Power iteration with two-sided bounds for a lattice exciton on a ring of seven sites

The bonds ⟨ij⟩ are 1–2, 1–7, 2–3, 3–4, 4–5, 5–6, 6–7. An electron hops with amplitude −t and a hole with −t′. They have energy U on the same site and V on bonded sites. Enclose the lowest eigenvalue E₀ for
  (a) t = 1; t′ = 4; U = −3; V = −2
  (b) t = 2; t′ = 1; U = −2; V = −1
  (c) t = 2; t′ = 2; U = −3; V = −2
  (d) t = 1; t′ = 3; U = −8; V = −2

Bounds are rounded outwards (lower ones down, upper ones up). Percentages come from the rounded numbers as printed.

(a) Let ψ depend on the particles' sites, in the order named. No off-diagonal element is positive, so by Perron–Frobenius some ground state is nonnegative and has every symmetry. Up to the site permutations (1 2 3 4 5 6 7) and (1 2)(3 7)(4 6), the amplitudes (with their weights) are ψ₁ on [1,1] (7), ψ₂ on [1,2] (14), ψ₃ on [1,3] (14), ψ₄ on [1,4] (14). The weight w counts the configurations that share an amplitude. H is symmetric for the squared norm Σ wψ², and ⟨H⟩ = Σ wψ(Hψ)/Σ wψ². On the amplitudes, H acts as
  (Hψ)₁ = −3ψ₁ − 10ψ₂
  (Hψ)₂ = −5ψ₁ − 2ψ₂ − 5ψ₃
  (Hψ)₃ = −5ψ₂ − 5ψ₄
  (Hψ)₄ = −5ψ₃ − 5ψ₄

For any positive ψ, E₀ lies between the least and the greatest ratio Hψ/ψ (Collatz–Wielandt), taken entry by entry. A well-chosen constant minus H amplifies the ground state, at least for the first few steps. Apply −1 − H repeatedly, removing common factors. Each row gives valid bounds, rounded outwards, with the first entry that sets each, and the best are kept:
ψ | Hψ | least ratio | greatest ratio
(1, 1, 1, 1) | (−13, −12, −10, −10) | −13.0000 (ψ₁) | −10.0000 (ψ₃)
(12, 11, 9, 9) | (−146, −127, −100, −90) | −12.1667 (ψ₁) | −10.0000 (ψ₄)
(134, 116, 91, 81) | (−1562, −1357, −985, −860) | −11.6983 (ψ₂) | −10.6172 (ψ₄)
The last ψ has ⟨H⟩ = (−1465156 − 2203768 − 1254890 − 975240)/(125692 + 188384 + 115934 + 91854) ≤ −11.3038.

Hence −11.6983 ≤ E₀ ≤ −11.3038, a gap of 4.8% of the trial energy's depth below the best unsymmetrized configuration (at −3). Numerically (uncertified) E₀ ≈ −11.3543, so the lower bound has 87% of the slack.

(b) Now
  (Hψ)₁ = −2ψ₁ − 6ψ₂
  (Hψ)₂ = −3ψ₁ − ψ₂ − 3ψ₃
  (Hψ)₃ = −3ψ₂ − 3ψ₄
  (Hψ)₄ = −3ψ₃ − 3ψ₄

Apply −2 − H repeatedly:
ψ | Hψ | least ratio | greatest ratio
(1, 1, 1, 1) | (−8, −7, −6, −6) | −8.0000 (ψ₁) | −6.0000 (ψ₃)
(6, 5, 4, 4) | (−42, −35, −27, −24) | −7.0000 (ψ₁) | −6.0000 (ψ₄)
(30, 25, 19, 16) | (−210, −172, −123, −105) | −7.0000 (ψ₁) | −6.4736 (ψ₃)
(150, 122, 85, 73) | (−1032, −827, −585, −474) | −6.8824 (ψ₃) | −6.4931 (ψ₄)
(732, 583, 415, 328) | (−4962, −4024, −2733, −2229) | −6.9023 (ψ₂) | −6.5855 (ψ₃)
The last ψ has ⟨H⟩ = −84383474/12426540 ≤ −6.7905.

Hence −6.8824 ≤ E₀ ≤ −6.7905, a gap of 1.9% of the trial energy's depth below the best unsymmetrized configuration (at −2). Numerically E₀ ≈ −6.7924, so the lower bound has 98% of the slack.

(c) Now
  (Hψ)₁ = −3ψ₁ − 8ψ₂
  (Hψ)₂ = −4ψ₁ − 2ψ₂ − 4ψ₃
  (Hψ)₃ = −4ψ₂ − 4ψ₄
  (Hψ)₄ = −4ψ₃ − 4ψ₄

Apply −1 − H repeatedly:
ψ | Hψ | least ratio | greatest ratio
(1, 1, 1, 1) | (−11, −10, −8, −8) | −11.0000 (ψ₁) | −8.0000 (ψ₃)
(10, 9, 7, 7) | (−102, −86, −64, −56) | −10.2000 (ψ₁) | −8.0000 (ψ₄)
(92, 77, 57, 49) | (−892, −750, −504, −424) | −9.7403 (ψ₂) | −8.6530 (ψ₄)
(800, 673, 447, 375) | (−7784, −6334, −4192, −3288) | −9.7300 (ψ₁) | −8.7680 (ψ₄)
The last ψ has ⟨H⟩ = −146764884/15587082 ≤ −9.4158.

Hence −9.73 ≤ E₀ ≤ −9.4158, a gap of 4.9% of the trial energy's depth below the best unsymmetrized configuration (at −3). Numerically E₀ ≈ −9.4362, so the lower bound has 94% of the slack.

(d) Now
  (Hψ)₁ = −8ψ₁ − 8ψ₂
  (Hψ)₂ = −4ψ₁ − 2ψ₂ − 4ψ₃
  (Hψ)₃ = −4ψ₂ − 4ψ₄
  (Hψ)₄ = −4ψ₃ − 4ψ₄

Apply −2 − H repeatedly:
ψ | Hψ | least ratio | greatest ratio
(1, 1, 1, 1) | (−16, −10, −8, −8) | −16.0000 (ψ₁) | −8.0000 (ψ₃)
(7, 4, 3, 3) | (−88, −48, −28, −24) | −12.5715 (ψ₁) | −8.0000 (ψ₄)
(37, 20, 11, 9) | (−456, −232, −116, −80) | −12.3244 (ψ₁) | −8.8888 (ψ₄)
(191, 96, 47, 31) | (−2296, −1144, −508, −312) | −12.0210 (ψ₁) | −10.0645 (ψ₄)
(957, 476, 207, 125) | (−11464, −5608, −2404, −1328) | −11.9792 (ψ₁) | −10.6240 (ψ₄)
The last ψ has ⟨H⟩ = −123459840/10401643 ≤ −11.8692.

Hence −11.9792 ≤ E₀ ≤ −11.8692, a gap of 2.8% of the trial energy's depth below the best unsymmetrized configuration (at −8). Numerically E₀ ≈ −11.8776, so the lower bound has 92% of the slack.